Conditions for an energy difference from 2-RDM bounds: two C–N π bonds and one N–H σ bond of protonated hydrogen cyanide

Protonated hydrogen cyanide (CH₂N⁺, SMILES C#[NH+]). It lies along z. Bond lengths in Å: C–N 1.13; N–H4 1.02. We keep 6 electrons in 6 localized RHF/cc-pVDZ orbitals, and freeze the other 8. Filled in the mean field: 1 = σ(N–H4), 2 = πx(C–N), 3 = πy(C–N). Empty: 4 = πx*(C–N), 5 = πy*(C–N), 6 = σ*(N–H4).

H = Σ h_pq E_pq + ½ Σ (pq|rs)(E_pq E_rs − δ_qr E_ps), where E_pq = a_p†a_q + b_p†b_q, and a and b annihilate up and down electrons. Our bounds are for this finite model, defined by these rounded integrals, with h_pq = h_qp, (pq|rs) = (qp|rs) = (rs|pq) and all others zero. All energies are in millihartree.
h11 = −3898, h22 = −3370, h33 = −3370, h44 = −2775, h55 = −2775, h66 = −2558, h16 = −488, h24 = 454, h35 = 454
(11|11) = 796, (11|22) = 490, (11|33) = 490, (11|44) = 440, (11|55) = 440, (11|66) = 679, (22|22) = 565, (22|33) = 518, (22|44) = 529, (22|55) = 491, (22|66) = 411, (33|33) = 565, (33|44) = 491, (33|55) = 529, (33|66) = 411, (44|44) = 554, (44|55) = 510, (44|66) = 368, (55|55) = 554, (55|66) = 368, (66|66) = 686
(12|12) = 33, (13|13) = 33, (14|14) = 34, (15|15) = 34, (16|16) = 157, (23|23) = 23, (24|24) = 149, (25|25) = 15, (26|26) = 14, (34|34) = 15, (35|35) = 149, (36|36) = 14, (45|45) = 22, (46|46) = 15, (56|56) = 15
(11|16) = 81, (11|24) = −160, (11|35) = −160, (22|16) = 111, (22|24) = −63, (22|35) = −53, (33|16) = 111, (33|24) = −53, (33|35) = −63, (44|16) = 99, (44|24) = 7, (44|35) = 3, (55|16) = 99, (55|24) = 3, (55|35) = 7, (66|16) = −14, (66|24) = −129, (66|35) = −129
(12|14) = −31, (12|26) = 19, (12|46) = −19, (13|15) = −31, (13|36) = 19, (13|56) = −19, (14|26) = −18, (14|46) = 20, (15|36) = −18, (15|56) = 20, (16|24) = −50, (16|35) = −50, (23|25) = −5, (23|34) = −5, (23|45) = 19, (24|35) = 120, (25|34) = 15, (25|45) = 2, (26|46) = −14, (34|45) = 2, (36|56) = −14

Let Δ be the energy of the lowest doublet with 5 electrons less that of the lowest singlet with 6, which is an ionization energy within these orbitals. The difference of two lower bounds only estimates Δ. A rigorous window takes each lower bound against the other state's upper bound, so its width is the sum of the two gaps. Which conditions narrow it? The variational 2-RDM (two-electron reduced density matrix) lower bound, or bootstrap, is a semidefinite program. Its unknowns are the one- and two-body moments (expectation values), and it minimizes ⟨H⟩ under conditions that the true state meets. The moments that it finds, the minimizer, need not be those of any state. They can be taken real, and averaged over spin rotations and the changes of orbitals' signs that leave H unchanged. For an open shell, averaging over rotations makes the program smaller but the bound weaker. We start with the sum rules ⟨N⟩ = 6, ⟨E_pq N⟩ = 6⟨E_pq⟩ and ⟨S²⟩ = 0 for the singlet, or ⟨N⟩ = 5, ⟨E_pq N⟩ = 5⟨E_pq⟩ and ⟨S²⟩ = ¾ for the doublet, and with ⟨O†O⟩ ≥ 0 for every O that removes two electrons (the P condition), adds two (Q) or moves one (G). At each step we try further conditions, going on to larger ones, up to a limit, if none gains much. We shortlist them by their results, and from that list keep for both states the cheapest that narrows the window at least two thirds as much as the best. Where a cost differs between the states we give the larger.

For orbital 1, say, n1 = E11, m1 = 2 − n1, q1 = n1 − 1, S1 is its spin, and z1, s1 and d1 project on zero, single and double occupation. Numbers are computed in floating point unless they are called proved. Proved bounds are rounded outwards. Unproved energies and gains can be off by 1 in their last digit, as we round them so that they add up. Working uses the printed numbers, an expectation value given without working uses the unrounded moments, and a 0 may be a small number rounded.

The upper bounds come from trial states. Their main configurations are given as the number of electrons in each orbital, with their weights rounded down.
With 6 electrons, the lowest singlet eigenvector is at −13629.568, with 222000 93.3%, 211110 2.2%, 202200 1.5%, 220020 1.5%, 022002 0.54%, 112101 0.18%.
With 5 electrons, an equal mixture of the two degenerate lowest doublet eigenvectors is at −12769.475, with 221000 47.0%, 212000 47.0%, 201200 0.85%, 210020 0.85%, 210110 0.69%, 201110 0.69%.
They put Δ at 860.093.

Step 1. P, Q and G leave gaps of 6.355 and 15.209. So the difference of the two lower bounds has an error of −8.854, and the window on Δ has width 21.564.

We look at the singlet. We show a few of the moments, rounded, in units of 10⁻⁴. We mostly pick ones that differ a lot from the trial state's, or that a test below depends on.
moment | meaning | trial state | minimizer
m1m2 | holes in σ(N–H4) times holes in πx(C–N) | 31 | 100
m1n6 | holes in σ(N–H4) times electrons in σ*(N–H4) | 274 | 373
n4n6 | electrons in πx*(C–N) times electrons in σ*(N–H4) | 31 | 111
n5n6 | electrons in πy*(C–N) times electrons in σ*(N–H4) | 31 | 111
S2·S3 | spin correlation of πx(C–N) and πy(C–N) | −69 | −104
E61² | a pair from σ(N–H4) to σ*(N–H4) | −1515 | −1781
E42E53 | electrons from πx(C–N) to πx*(C–N) and from πy(C–N) to πy*(C–N) | −2822 | −3147
Against the trial state, the minimizer changes the terms of H that move no electrons by +9.87. Among the others, it saves most on moving two electrons from πx(C–N) and πy(C–N) to πx*(C–N) and πy*(C–N) (−7.64), then a pair from σ(N–H4) to σ*(N–H4) (−4.17).
With K = n4 + n5 + n6 electrons excited, ⟨K(K − 1)⟩/⟨K⟩ would be 1 for double excitations alone. It is 1.10 in the trial state and 1.33 in the minimizer, whose excitations come in larger bunches.

To find the numbered tests, we scan thousands of simple inequalities at the minimizer, and pick a few that it breaks, favouring short ones with a large estimated gain. For contrast, we sometimes add one that it meets.

Erdahl's T2 condition is ⟨O†O + OO†⟩ ≥ 0 for any sum O of products of a creator followed by two annihilators. The three-body terms cancel.
(1) This tests the amplitude for moving two electrons from σ(N–H4) and πx*(C–N) to πx(C–N) and σ*(N–H4) with the T2 operators u = E21a6, v = E46a6 and w = E12a6, writing (u,v) for ⟨u†v + vu†⟩.
(u,u) = ⟨m1 − ½ m1m2 − ½ m1n6 + ½ m2n6 − 2 S1·S2⟩ = 191 − ½(100) − ½(373) + ½(109) − 2(−2) = 13
(v,v) = ⟨½ n4 + d6 − ½ n4n6⟩ = ½(671) + 89 − ½(111) = 369
(w,w) = ⟨m2 − ½ m1m2 + ½ m1n6 − ½ m2n6 − 2 S1·S2⟩ = 671 − ½(100) + ½(373) − ½(109) − 2(−2) = 757
(u,v) = ⟨½ E21E64⟩ = ½(290) = 145
(u,w) = ⟨E21²⟩ = 63
(v,w) = ⟨½ E12E64⟩ = ½(22) = 11
For O = 10u − 4v − w, (O,O) = 100(13) + 16(369) + 757 − 80(145) − 20(63) + 8(11) = −4811, which is impossible. The trial state gives 1592.

We look at the doublet. The unit is now 10⁻³.
moment | meaning | trial state | minimizer
z1 | σ(N–H4) empty | 5 | 11
m1n4 | holes in σ(N–H4) times electrons in πx*(C–N) | 4 | 27
m1n5 | holes in σ(N–H4) times electrons in πy*(C–N) | 4 | 27
S1·S2 | spin correlation of σ(N–H4) and πx(C–N) | −2 | −8
E42E53 | electrons from πx(C–N) to πx*(C–N) and from πy(C–N) to πy*(C–N) | −162 | −197
Against the trial state, the minimizer changes the terms of H that move no electrons by +13.62. Among the others, it saves most on moving two electrons from πx(C–N) and πy(C–N) to πx*(C–N) and πy*(C–N) (−8.27), then a pair from πx(C–N) to πx*(C–N) (−4.46), then a pair from πy(C–N) to πy*(C–N) (−4.46).

(2) The spin of σ(N–H4) can't pair fully with πx(C–N), πy(C–N) and σ*(N–H4) at once. They have spin j ≤ 3/2, and its product with a spin ½ is at least −(j + 1)/2. So S1·(S2 + S3 + S6) ≥ −(5/4) s1.
⟨(5/4) s1 + S1·S2 + S1·S3 + S1·S6⟩ = (5/4)(11) + (−8) + (−8) + (−7) = −9.25, which is impossible. The trial state gives 4.3. Mixing in 9.25/13.55 ≈ 68% of the trial state would repair it, so alone it can close at most that much of the gap.

(3) Let T = S1 + S3 + S5, the spin of σ(N–H4), πy(C–N) and πy*(C–N), and X = s3 − s1 − s5. If just 3 is singly occupied, X = 1 and a spin is left over, so T² ≥ ¾. Otherwise X ≤ 0. So T² ≥ ¾X.
⟨T² − ¾X⟩ = ⟨(3/2) s1 + (3/2) s5 + 2 S1·S3 + 2 S1·S5 + 2 S3·S5⟩ = (3/2)(11) + (3/2)(15) + 2(−8) + 2(−1) + 2(−5) = 11, so it holds. The trial state gives 37.

(4) An odd number of electrons in σ(N–H4), πy(C–N), πy*(C–N) and σ*(N–H4) leaves a net spin. With Y = m1 − q3 − n5 − n6 and T = S1 + S3 + S5 + S6, Y + 2Tz is odd, so its square is at least 1, and averaging over rotations gives 3Y² + 4T² ≥ 3.
⟨Y²⟩ = ⟨1 + m1 + n5 + n6 + 2 z1 − s3 + 2 d5 + 2 d6 − 2 m1q3 − 2 m1n5 − 2 m1n6 + 2 q3n5 + 2 q3n6 + 2 n5n6⟩ = 1000 + 33 + 47 + 24 + 2(11) − 518 + 2(16) + 2(5) − 2(−3) − 2(27) − 2(39) + 2(−40) + 2(8) + 2(6) = 472
⟨T²⟩ = ⟨¾ s1 + ¾ s3 + ¾ s5 + ¾ s6 + 2 S1·S3 + 2 S1·S5 + 2 S1·S6 + 2 S3·S5 + 2 S3·S6 + 2 S5·S6⟩ = ¾(11) + ¾(518) + ¾(15) + ¾(15) + 2(−8) + 2(−1) + 2(−7) + 2(−5) + 2(1) + 2(−3) ≈ 373
⟨3Y² + 4T² − 3⟩ = 3(472) + 4(373) − 3000 = −92, which is impossible. The trial state gives 21. So alone it can close at most 92/113 ≈ 81% of the gap.

T1 is like T2, but for products of three annihilators. Braces limit O to some orbitals. Three sets in braces give the orbitals for each of O's three factors. Doublet or quartet limits O to that spin. We can ask that a few orbitals have a positive reduced density matrix, with only the electron numbers and spins that the other orbitals can complete. Its higher moments are new unknowns, shared with any other condition on those orbitals.
A condition's cost is its number of Lagrange multipliers: one for an equation or inequality, and r(r + 1)/2 for each spin block with r rows, which makes 2034 for P, Q and G. Its gain is the rise in the bound when we add it and solve again.
To search for good orbitals for a type of condition, we estimate the gains of many choices for one state, solve with up to three of the most promising, and list the best for that state. Other candidates may just take the orbitals of a numbered test. In all we solve with 39 conditions, and list 12. From a long list like this one we also drop some at random, but never the best of all for that state.
condition | cost | singlet's gain | doublet's gain | error | width
(4) alone | 1 | 0.000 | 0.508 | −8.346 | 21.056
(2) alone | 1 | 0.030 | 0.616 | −8.268 | 20.918
(3) alone | 1 | 0.000 | 0.000 | −8.854 | 21.564
T2 on {2,5} | 39 | 0.000 | 0.022 | −8.832 | 21.542
T2 on {1,2,4}†{6}{1,2,6} | 141 | 0.587 | 0.212 | −9.229 | 20.765
T1 on {3,4}{2,3,5}{2,4,5} | 181 | 0.405 | 1.471 | −7.788 | 19.688
T2 on {1,3,6}†{1}{3,5,6} | 216 | 0.854 | 0.352 | −9.356 | 20.358
quartet T2 on {1,2,4,6} | 300 | 1.224 | 1.020 | −9.058 | 19.320
T1 on {1,3,6}{1,3,6}{1,2,3,4,5} | 685 | 2.256 | 1.196 | −9.914 | 18.112
density matrix of {2,3,4,5} | 860 | 1.422 | 8.227 | −2.049 | 11.915
T1 on {1,2,3,5,6} | 875 | 1.727 | 1.389 | −9.192 | 18.448
T2 on {1,2,4,6}†{1,2,6}{1,4,6} | 1896 | 1.795 | 1.701 | −8.948 | 18.068
We keep the density matrix of {2,3,4,5}, and the gaps become 4.933 and 6.982.

Step 2. The doublet has the larger gap. The unit is now 10⁻⁴.
moment | meaning | trial state | minimizer
z1 | σ(N–H4) empty | 48 | 95
n4n6 | electrons in πx*(C–N) times electrons in σ*(N–H4) | 22 | 134
n5n6 | electrons in πy*(C–N) times electrons in σ*(N–H4) | 22 | 134
S1·S2 | spin correlation of σ(N–H4) and πx(C–N) | −20 | −35
E41E62 | electrons from σ(N–H4) to πx*(C–N) and from πx(C–N) to σ*(N–H4) | 141 | 387

The negative eigenvalues of the whole T1 matrix, over spin orbitals, add up to −254 in those units, with most weight on products of the orbitals 126 (23%), 136 (23%), 116 (22%) and 166 (10%). Those of T2 add up to −1432, led by 1†16 (11%), 4†16 (10%), 5†16 (10%) and 1†12 (8%).

(5) W = 2 S1·S6 + S1·S2 vanishes unless σ(N–H4) has an unpaired electron. If only orbital 6 has one too, W ≥ −3/2, and if only 2 has, W ≥ −¾. If both have, W is ¾ in the quartet and −¾ ± ½√3 in the doublets. So, rounding down, W ≥ −(13/8) s1.
⟨(13/8) s1 + 2 S1·S6 + S1·S2⟩ = (13/8)(95) + 2(−69) + (−35) ≈ −18.6, which is impossible. The trial state gives 35. So alone it can close at most 18.6/53.6 ≈ 35% of the gap.

We solve with 11 conditions, and list 7.
condition | cost | singlet's gain | doublet's gain | error | width
(5) alone | 1 | 0.015 | 0.023 | −2.041 | 11.877
(5) for every choice of orbitals | 120 | 0.022 | 0.095 | −1.976 | 11.798
quartet T1 | 210 | 0.069 | 0.000 | −2.118 | 11.846
T2 on {1,6}†{1,6}{2,3,5} | 378 | 0.780 | 0.857 | −1.972 | 10.278
T2 on {1,5,6} | 423 | 0.131 | 0.096 | −2.084 | 11.688
T1 on {1,6}{1,4,5}{2,3,4,5,6} | 925 | 1.987 | 2.251 | −1.785 | 7.677
quartet T2 on {1,2,3,4}†{1,3,4,5,6}{2,3,4,5,6} | 1830 | 2.087 | 0.697 | −3.439 | 9.131
We keep T1 on {1,6}{1,4,5}{2,3,4,5,6}, and the gaps become 2.946 and 4.731.

Step 3. The doublet has the larger gap.
moment | meaning | trial state | minimizer
z1 | σ(N–H4) empty | 48 | 82
n4n6 | electrons in πx*(C–N) times electrons in σ*(N–H4) | 22 | 95
n5n6 | electrons in πy*(C–N) times electrons in σ*(N–H4) | 22 | 95
S1·S3 | spin correlation of σ(N–H4) and πy(C–N) | −20 | −33
E41E62 | electrons from σ(N–H4) to πx*(C–N) and from πx(C–N) to σ*(N–H4) | 141 | 402

(6) The spin of σ*(N–H4) can couple to σ(N–H4) only while that holds one electron, and S1·S6 is −¾ in a singlet and ¼ in a triplet. So S1·S6 ≥ −¾ s1.
⟨¾ s1 + S1·S6⟩ = ¾(97) + (−69) = 3.75, so it holds. The trial state gives 19.2.

(7) W = 2 S1·S6 + S1·S3 vanishes unless σ(N–H4) has an unpaired electron. If only orbital 6 has one too, W ≥ −3/2, and if only 3 has, W ≥ −¾. If both have, W is ¾ in the quartet and −¾ ± ½√3 in the doublets. So, rounding down, W ≥ −(13/8) s1.
⟨(13/8) s1 + 2 S1·S6 + S1·S3⟩ = (13/8)(97) + 2(−69) + (−33) ≈ −13.4, which is impossible. The trial state gives 35.

We solve with 15 conditions, and list 9.
condition | cost | singlet's gain | doublet's gain | error | width
density matrix of {1,3,6} | 105 | 0.008 | 0.127 | −1.666 | 7.542
density matrix of {1,2,6} | 105 | 0.008 | 0.127 | −1.666 | 7.542
quartet T1 | 210 | 0.001 | 0.009 | −1.777 | 7.667
T2 on {1,4,6} | 423 | 0.009 | 0.027 | −1.767 | 7.641
T2 on {1,6}†{1,6}{2,3,4,5} | 664 | 0.135 | 0.974 | −0.946 | 6.568
density matrix of {1,2,4,6} | 860 | 0.417 | 1.430 | −0.772 | 5.830
quartet T2 on {1,2,3,4,5,6}†{1,3,4,6}{2,3,4,6} | 1830 | 0.568 | 0.660 | −1.693 | 6.449
T2 on {1,2,3,4,5}†{1}{1,2,3,4,5,6} | 1865 | 0.516 | 0.740 | −1.561 | 6.421
all of T1 | 2695 | 0.762 | 0.860 | −1.687 | 6.055
We keep the density matrix of {1,2,4,6}, and the gaps become 2.529 and 3.301.

Step 4. The doublet has the larger gap.
moment | meaning | trial state | minimizer
n5n6 | electrons in πy*(C–N) times electrons in σ*(N–H4) | 22 | 97
q3n6 | excess electrons in πy(C–N) times electrons in σ*(N–H4) | 78 | 10
S1·S5 | spin correlation of σ(N–H4) and πy*(C–N) | 2 | 15
E53² | a pair from πy(C–N) to πy*(C–N) | −1327 | −1422
E61E53 | electrons from σ(N–H4) to σ*(N–H4) and from πy(C–N) to πy*(C–N) | 423 | 587

T2′ extends T2 by letting each of its two squares add its own single annihilators, on any of the same orbitals, to O.
(8) This tests the amplitude for moving an electron from σ(N–H4) to σ*(N–H4) with the T2′ operators u = E51a6, v = a1E15 and w = E51a1.
(u,u) = ⟨n6 + ½ m1n5 − ½ m1n6 − ½ n5n6 − 2 S1·S5⟩ = 42
(v,v) = ⟨m1 − z1 − 2 S1·S5⟩ = 159
(w,w) = ⟨1 − m1 − ½ n5 + z1 + ½ m1n5⟩ = 9652
(u,v) = ⟨−½ E51E56⟩ = 16
(u,w) = ⟨½ E61 − ½ E61m1 − ½ E61n5 − ½ E51E65⟩ = 681
(v,w) = ⟨½ E51²⟩ = −209
For O = 13u − 2v − w, (O,O) = 169(42) + 4(159) + 9652 − 52(16) − 26(681) + 4(−209) = −1988, which is impossible. The trial state gives 3434.

We solve with 14 conditions, and list 11.
condition | cost | singlet's gain | doublet's gain | error | width
(8) with any coefficients | 6 | 0.000 | 0.022 | −0.750 | 5.808
T2′ on {1,5}†{1}{1,5,6} | 146 | 0.000 | 0.031 | −0.741 | 5.799
T1 on {1,5,6}{1,5,6}{3,5,6} | 163 | 0.017 | 0.086 | −0.703 | 5.727
quartet T1 | 210 | 0.002 | 0.000 | −0.774 | 5.828
density matrices of {1,2,3}, {1,2,5}, {1,3,4} and {1,5,6} | 420 | 0.103 | 0.091 | −0.784 | 5.636
density matrix of {1,3,5,6} | 860 | 0.663 | 1.017 | −0.418 | 4.150
quartet T2 on {1,2,3,4,5}†{1,6}{2,3,4,5,6} | 1035 | 0.249 | 0.183 | −0.838 | 5.398
T2 on {1,3,6}†{1,5,6}{3,5,6} | 1074 | 0.118 | 0.365 | −0.525 | 5.347
all of T1 | 2695 | 0.439 | 0.265 | −0.946 | 5.126
T2′ on {1,2,3,6}†{1,3,6}{1,2,3,4,5,6} | 8436 | 0.376 | 0.880 | −0.268 | 4.574
T2 on {1,2,3,4,5,6}†{1,6}{1,2,3,4,5,6} | 8745 | 0.533 | 0.820 | −0.485 | 4.477
We keep the density matrix of {1,3,5,6}, and the gaps become 1.866 and 2.284.

Step 5. The doublet has the larger gap.
moment | meaning | trial state | minimizer
S1·S2 | spin correlation of σ(N–H4) and πx(C–N) | −20 | −28
S1·S3 | spin correlation of σ(N–H4) and πy(C–N) | −20 | −28
S2·S6 | spin correlation of πx(C–N) and σ*(N–H4) | 12 | 18
E61E42 | electrons from σ(N–H4) to σ*(N–H4) and from πx(C–N) to πx*(C–N) | 423 | 558
E61E53 | electrons from σ(N–H4) to σ*(N–H4) and from πy(C–N) to πy*(C–N) | 423 | 558

We solve with 5 conditions, and list 4.
condition | cost | singlet's gain | doublet's gain | error | width
quartet T1 | 210 | 0.000 | 0.000 | −0.418 | 4.150
density matrix of {1,2,3,4} | 860 | 0.441 | 0.292 | −0.567 | 3.417
all of T1 | 2695 | 0.019 | 0.085 | −0.352 | 4.046
T2 on {1,2,3,4,5} | 9150 | 0.128 | 0.000 | −0.546 | 4.022
We keep the density matrix of {1,2,3,4}, and the gaps become 1.425 and 1.992. The window is narrower, but the two errors cancel less well than before.

In one more step we find no promising test that differs much from the earlier ones. We solve with 4 conditions, but the one that we would keep narrows the window by only 13%. We stop without it.

For comparison, P, Q and G would leave 2.574 and 9.900 with all of T1 at a cost of 2695, or 0.802 and 1.684 with all of T2′ at a cost of 30201.

For the member of the multiplet with Sz = S, which S₊ annihilates, instead of the average over rotations, P, Q and G alone would cost 5772 and leave an energy gap of 7.142 for the doublet.

For the conditions that we kept, the Lagrange multipliers write H as a constant plus terms with nonnegative expectation values (a sum-of-squares certificate, too long to print). Rounding them and the trial states, checking in exact arithmetic and rounding the result outwards proves −13630.994 ≤ E(singlet) ≤ −13629.567 and −12771.469 ≤ E(doublet) ≤ −12769.475.
So 858.098 ≤ Δ ≤ 861.519.